An entropy bound for a polygonal well

A particle in the plane has H = −∇² + N (ħ²/2m = 1), where N = max[|−3x − 3y|, |3x − 3y|]. Enclose its lowest energy E₀.

Bounds are rounded outwards (lower ones down, upper ones up). Percentage gaps come from the rounded numbers as printed.

Cut the polygon N ≤ 1 into triangles from the origin, which come in opposite pairs. Half of the polygon's sides are
  −3x − 3y = 1 from (−1/3, 0) to (0, −1/3): area 1/18, |∇N|² = 18
  3x − 3y = 1 from (0, −1/3) to (1/3, 0): area 1/18, |∇N|² = 18
So its area is A = 2(1/18 + 1/18) = 2/9, and |∇N|² has the mean μ = 2(1 + 1)/(2/9) = 18.

The logarithmic Sobolev inequality and Gibbs's principle give βE₀ ≥ 2 + ln(πβ/Z) for every β > 0, where Z = ∫exp(−βN) = 2A/β². The best β makes the right side 3. The logarithmic Sobolev bound is E₀ ≥ 3(π/(2eA))^(1/3) = 3(9π/(4e))^(1/3) > 4.12.

The state exp(−aN²/2) has the energy μa + √(π/(4a)). The best width of the trial state gives E₀ ≤ 3(πμ/16)^(1/3) = 3(9π/8)^(1/3) < 4.57.

So 4.12 ≤ E₀ ≤ 4.57, a gap of 9.8% of the upper bound. A grid gives about 4.24 (uncertified).